Partition function of an Ising spin glass on a Möbius ladder of 6 rungs

Spins σ = ±1 on sites a to l have H = −ΣJσσ′ over 18 bonds.
J = 1: al, ci, ef, fg, hi, jk
J = −1: ab, ag, bc, bh, cd, de, dj, ek, fl, gh, ij, kl
Bound ln Z at kT = 2.

Bounds are rounded outwards (lower ones down, upper ones up), and the gaps between them come from the printed numbers.

As a trial state, keep only the tree ag, al, bc, bh, cd, de, fl, gh, hi, jk, kl. Correlations multiply along it, with t = tanh(1/2) = 0.4621, so the other bonds' J⟨σσ⟩ are: ab via gh, t³; ci via bh, t³; dj via cbhgalk, −t⁸; ef via dcbhgal, −t⁸; ek via dcbhgal, t⁸; fg via la, t³; ij via hgalk, t⁶. Gibbs–Bogoliubov adds (3t³ + t⁶ − t⁸)/T to 12 ln 2 + 11 ln cosh(1/2), so ln Z ≥ 9.790. Retuning the tree's correlations gives 9.907, with ag moving most, to −0.74.

If a random tree contains each bond with probability ρ, then H is the mean of tree models with couplings J/ρ, and convexity bounds ln Z from above. With the two trees
ab, bc, cd, ci, dj, ek, fg, fl, gh, hi, jk
ag, al, bc, bh, cd, ci, de, ef, ij, jk, kl
equally likely, ln Z ≤ 12 ln 2 + 7 ln cosh(1) + 4 ln cosh(1/2) ≤ 11.835. Over all 8,112 spanning trees, ρ is the effective resistance: 15/26 on ag, bh, ci, dj, ek, fl; 49/78 on ab, al, bc, cd, de, ef, fg, gh, hi, ij, jk, kl. That gives 11.654.

Any n sites can hold Σρ ≤ n − 1, and within that limit the best ρ evens out |J|/ρ. The densest part is the whole graph, with Σ|J| = 18 for eleven tree bonds. So ln Z ≤ 12 ln 2 + 11 ln cosh(9/11) ≤ 11.650, whatever the signs.

Splitting Z by the relative signs of some spins merges them into one, which feels the sum of their fields. Each line bounds one branch's ln Z with its own best ρ, after any constant ΣJσσ′/T among the merged spins.
c = j: field −b − 2d + k; 11 ln 2 + ln cosh(1) + 8 ln cosh(13/16) + ln cosh(1/2) ≤ 10.5713
c = −j: field −b + 2i − k; 11 ln 2 + ln cosh(1) + 8 ln cosh(13/16) + ln cosh(1/2) ≤ 10.5713
c = j = e: field −b − 3d + f; 10 ln 2 + ln cosh(3/2) + 6 ln cosh(3/4) + 2 ln cosh(1/2) ≤ 9.577
c = j = −e: field −b − d − f + 2k; 10 ln 2 + ln cosh(1) + 6 ln cosh(5/6) + 2 ln cosh(1/2) ≤ 9.485
c = −j = e: field −b − d + f + 2i − 2k; 10 ln 2 + 2 ln cosh(1) + 6 ln cosh(11/12) + ln cosh(1/2) ≤ 10.151
c = −j = −e: field −b + d − f + 2i; 10 ln 2 + ln cosh(1) + 6 ln cosh(5/6) + 2 ln cosh(1/2) ≤ 9.485
c = j = e = l: field a − b − 3d − k; 9 ln 2 + ln cosh(3/2) + 4 ln cosh(3/4) + 3 ln cosh(1/2) ≤ 8.4872
c = j = e = −l: field −a − b − 3d + 2f + k; 9 ln 2 + ln cosh(3/2) + ln cosh(1) + 4 ln cosh(7/8) + 2 ln cosh(1/2) ≤ 9.1361
c = j = −e = l: field a − b − d − 2f + k; 9 ln 2 + ln cosh(1) + 4 ln cosh(7/8) + 3 ln cosh(1/2) ≤ 8.4008
c = j = −e = −l: field −a − b − d + 3k; 9 ln 2 + ln cosh(3/2) + 4 ln cosh(3/4) + 3 ln cosh(1/2) ≤ 8.4872
c = −j = e = l: field a − b − d + 2i − 3k; 9 ln 2 + ln cosh(3/2) + ln cosh(1) + 4 ln cosh(7/8) + 2 ln cosh(1/2) ≤ 9.1361
c = −j = e = −l: field −a − b − d + 2f + 2i − k; 9 ln 2 + 6 ln cosh(1) + 2 ln cosh(1/2) ≤ 9.0813
c = −j = −e = l: field a − b + d − 2f + 2i − k; 9 ln 2 + 6 ln cosh(1) + 2 ln cosh(1/2) ≤ 9.0813
c = −j = −e = −l: field −a − b + d + 2i + k; 9 ln 2 + ln cosh(1) + 4 ln cosh(7/8) + 3 ln cosh(1/2) ≤ 8.4008
The table sums Z over these branches and those of further splits, giving each its own retuned tree for the lower bound. The spins are picked greedily for the upper bound, in an untimed search. Gaps are relative to ln Z − 12 ln 2, which by enumeration is 2.170.
spins merged | ln Z ≥ | ln Z ≤ | gap | time
cj | 10.094 | 11.265 | 54% | 0.1 s
cje | 10.186 | 11.103 | 42% | 0.2 s
cjel | 10.339 | 10.911 | 26% | 0.3 s
cjelb | 10.423 | 10.694 | 12% | 0.4 s
cjelbg | 10.482 | 10.556 | 3.4% | 0.3 s
cjelbgh | 10.488 | 10.489 | 0.046% | 0.1 s

Of six rings of 4 bonds, cdji, dekj and eflk are frustrated. Enumeration gives the levels −14 (×4), −12 (×14), −10 (×40), −8 (×132), … and ln Z = 10.488. Bethe's choice ρ = 1 gives 10.480, which the bounds already show to be too low. At other temperatures, without branching, ln Z is bounded as follows.
T | tree ≥ | exact | reweighted ≤
8 | 8.40 | 8.46 | 8.55
4 | 8.67 | 8.87 | 9.22
1 | 15.60 | 15.96 | 19.11
1/2 | 29.40 | 29.45 | 36.71